Bounds on ground-state correlations in the attractive Hubbard model on the sawtooth chain at n = 3/8

Spin-½ electrons move on an infinite one-dimensional lattice with sites A and B in each cell. Each cell's bonds, with the far end's cell offset in brackets, are of two types:
  α (base): A–A(1), with t = 1
  β (teeth): A–B, B–A(1), with t = 2
Coordination numbers are 4 for A, and 2 for B.

  H = −Σ_bonds t T_ij + Σ_sites U d_i,

with T_ij = Σ_σ (c†_iσ c_jσ + h.c.), n_i = n_i↑ + n_i↓ and d_i = n_i↑ n_i↓. Here U = −1. There are n = 3/8 electrons per site, or 3/4 per cell, and e is the ground-state energy per site. What can be proved about ⟨d(A0)⟩ and ⟨T(A0,B0)⟩ and about other local means, in any ground state averaged over the translations and point symmetries of H? Sites are named by position, so B1 is site B of cell 1.

Bounds and proved ranges are rounded outwards (lower ends down, upper ends up), and a tiny safety margin can shift even round values. Percentages and ratios come from the printed numbers.

Averaging also over spin rotations changes none of the means bounded here. The state's expectation values (moments) have the given density, and obey four more kinds of constraint. Minimizing and maximizing a mean over all symmetric moments that do so is a semidefinite program, whose dual certifies the range.

Positivity: ⟨O†O⟩ ≥ 0 for every O on one bond, and for all linear combinations of the following. Operators are taken from windows: those of radius 0 to 4, counted in bonds, around the site B0 hold 1, 3, 7, 11 and 15 sites. The largest supplies c_i; b_i. That of radius 1 supplies S_i; {n_i, n_i²}; c_i c_i; c†_i c_j; c_i c_j; ñ_i c_j; S_i c_j; c†_i c_j c_j; S_i S_j; c†_i c_j c_k; S_i b_j; ñ_i ñ_j c_k. Here a pair i, j is a bond; a triple i, j, k is any three connected sites; ñ_i = n_i − 1; b_iσ = (2n_i,−σ − 1)c_iσ; S is the spin. Adjoints and all spin components are included. Positivity is also imposed for all O on the sites A0 B0 A1, B0 A1 B1, A0 A1 B1 and A0 A1 A2. These involve 624 moments and give e ≥ −1.7993.

Energy: a ground state lies below every trial state. Uncorrelated sites, filled at random so as to minimize just the on-site terms, have energy −0.1875. A Hartree–Fock state with no appreciable local spins and about equal densities on equivalent sites gives e ≤ −1.7767. Matrix-product states of bond dimension 16, 40 and 100 give e ≤ −1.7735, −1.7783 and −1.7792. So the moments' energy is held below −1.7792.

Stationarity: ⟨[H, O]⟩ = 0 for every number-conserving O. A search among O of low degree gave 35 independent equations with no new moments, raising the bound to −1.7991. Of four simple examples, the three most violated without stationarity follow. We write P_ij = c†_i↑ c†_i↓ c_j↓ c_j↑ + h.c., X_ij = Σ_σ (c†_iσ c_jσ + h.c.) n_i,−σ, Y_ij = Σ_σ (c†_iσ c_jσ + h.c.)(n_i,−σ − n_j,−σ)², S_ij = ½ c†_i σ c_j + h.c. (σ being the Pauli matrices) and R_kij = c†_k↑ c†_k↓ (c_i↓ c_j↑ + c_j↓ c_i↑) + h.c.
O = Σ_σ n_i,−σ c†_iσ c_jσ − h.c., with i = A1, j = B1, gives after merging equivalent terms
  8⟨d(A1)⟩ − 2⟨n(A1) n(B1)⟩ + 8⟨S(A1)·S(B1)⟩ + 4⟨P(A1,B1)⟩ − 0.5⟨X(A1,B1)⟩ + 0.5⟨X(B1,A1)⟩ − 0.5⟨Y(A1,B1)⟩ + 2⟨X(A1,A2)⟩ − 0.5⟨n(A1) T(B1,A2)⟩ + 2⟨S(A1)·S(B1,A2)⟩ + ⟨R(A1,B1,A2)⟩ − 0.5⟨n(A1) T(A0,B1)⟩ + 2⟨S(A1)·S(A0,B1)⟩ + ⟨R(A1,A0,B1)⟩ − ⟨n(A1) T(B0,B1)⟩ + 4⟨S(A1)·S(B0,B1)⟩ + 2⟨R(A1,B0,B1)⟩ = 0.
Without stationarity, the moments found at the lowest and highest ⟨d(A0)⟩ make it −0.35 and 0.48.
O = Σ_σ c†_iσ c_jσ − h.c., with i = B1, j = A1, gives after merging equivalent terms
  −4⟨n(A1)⟩ + 4⟨n(B1)⟩ + ⟨T(A1,B1)⟩ + ⟨X(A1,B1)⟩ − ⟨X(B1,A1)⟩ − 2⟨T(A1,A2)⟩ + ⟨T(A0,B1)⟩ + 2⟨T(B0,B1)⟩ = 0.
From the best trial state's unrounded means these terms are about −1.81612, 1.18388, 0.68959, 0.16669, −0.11146, −1.43074, 0.40274 and 0.91496, with sum −0.00046. Without stationarity, the moments found at the lowest and highest ⟨d(A0)⟩ make it 0.36 and −0.47.
O = Σ_σ n_i,−σ c†_iσ c_jσ − h.c., with i = A2, j = A1, gives after merging equivalent terms
  4⟨d(A1)⟩ + 2⟨X(A1,B1)⟩ − ⟨n(A1) n(A2)⟩ + 4⟨S(A1)·S(A2)⟩ + 2⟨P(A1,A2)⟩ − 0.5⟨Y(A1,A2)⟩ + 2⟨X(A1,B2)⟩ + ⟨X(A0,A2)⟩ − ⟨n(A1) T(B1,A2)⟩ + 4⟨S(A1)·S(B1,A2)⟩ + 2⟨R(A1,B1,A2)⟩ − ⟨n(A2) T(A1,B2)⟩ + 4⟨S(A2)·S(A1,B2)⟩ + 2⟨R(A2,A1,B2)⟩ − 0.5⟨n(A2) T(A1,A3)⟩ + 2⟨S(A2)·S(A1,A3)⟩ + ⟨R(A2,A1,A3)⟩ = 0.
Without stationarity, the moments found at the lowest and highest ⟨d(A0)⟩ make it −0.36 and 0.46.

Stability: the state is a ground state of H − μN for some chemical potential μ, so ⟨O†[H − μN, O]⟩ ≥ 0. This is imposed for linear combinations of one-site operators from the window of radius 1. Since μ is unknown, they have to conserve N. For Hermitian O it is the sum rule ⟨[O, [H, O]]⟩ ≥ 0:
  O = d(A0) gives 4⟨X(A0,B0)⟩ + 2⟨X(A0,A1)⟩ ≥ 0;
  O = n(A0) gives 4⟨T(A0,B0)⟩ + 2⟨T(A0,A1)⟩ ≥ 0.

The table has the proved ranges as constraints are added, and then as some are weakened again.
constraints | ⟨d(A0)⟩ | ⟨T(A0,B0)⟩ | seconds
single bonds and energy | 0.0000 to 0.2479 | 0.5237 to 0.7501 | 0.1
positivity and energy | 0.0332 to 0.0986 | 0.6566 to 0.7106 | 4
+ stationarity | 0.0452 to 0.0775 | 0.6819 to 0.6941 | 3
+ stability | 0.0452 to 0.0775 | 0.6819 to 0.6941 | 4
no energy ceiling | 0.0000 to 0.2264 | −0.0001 to 0.6941 | 3
no energy ceiling and no stability | 0.0000 to 0.2281 | −0.6953 to 0.6941 | 3
For ⟨d(A0)⟩, stationarity narrows the range by 51%. With no ceiling it is 7.0 times as wide. For ⟨T(A0,B0)⟩, stationarity narrows the range by 77%. With no ceiling it is 57 times as wide, and there stability cuts 50% of the range.

With all constraints, the proved ranges are these, beside uncertified values.
mean | bonds apart | proved range | best trial state | mean field
⟨n(B0)⟩ | 0 | 0.289 to 0.302 | 0.296 | 0.296
⟨n(A0)⟩ | 0 | 0.448 to 0.461 | 0.454 | 0.454
⟨d(A0)⟩ | 0 | 0.0452 to 0.0775 | 0.0586 | 0.0516
⟨d(B0)⟩ | 0 | 0.018 to 0.038 | 0.026 | 0.022
⟨T(A0,B0)⟩ | 1 | 0.6819 to 0.6941 | 0.6896 | 0.6907
⟨T(A0,A1)⟩ | 1 | 0.702 to 0.738 | 0.715 | 0.717
⟨S(A0)·S(A1)⟩ | 1 | −0.072 to −0.029 | −0.045 | −0.048
⟨S(A0)·S(B0)⟩ | 1 | −0.058 to −0.033 | −0.044 | −0.045
⟨n(A0) n(A1)⟩ | 1 | 0.073 to 0.198 | 0.138 | 0.142
⟨n(A0) n(B0)⟩ | 1 | 0.056 to 0.103 | 0.074 | 0.075
⟨P(A0,B0)⟩ | 1 | 0.051 to 0.097 | 0.070 | 0.060
⟨P(A0,A1)⟩ | 1 | 0.041 to 0.123 | 0.074 | 0.064

The sign of the spin correlation is antiferromagnetic for ⟨S(A0)·S(A1)⟩ and ⟨S(A0)·S(B0)⟩. The ranges prove, for instance, ⟨n(A0)⟩ > ⟨n(B0)⟩, ⟨d(A0)⟩ > ⟨d(B0)⟩ and ⟨T(A0,A1)⟩ > ⟨T(A0,B0)⟩. They exclude none of the mean-field values. The energy itself is known to 1.3% of the 1.5917 gained over the uncorrelated sites: −1.7991 ≤ e ≤ −1.7792.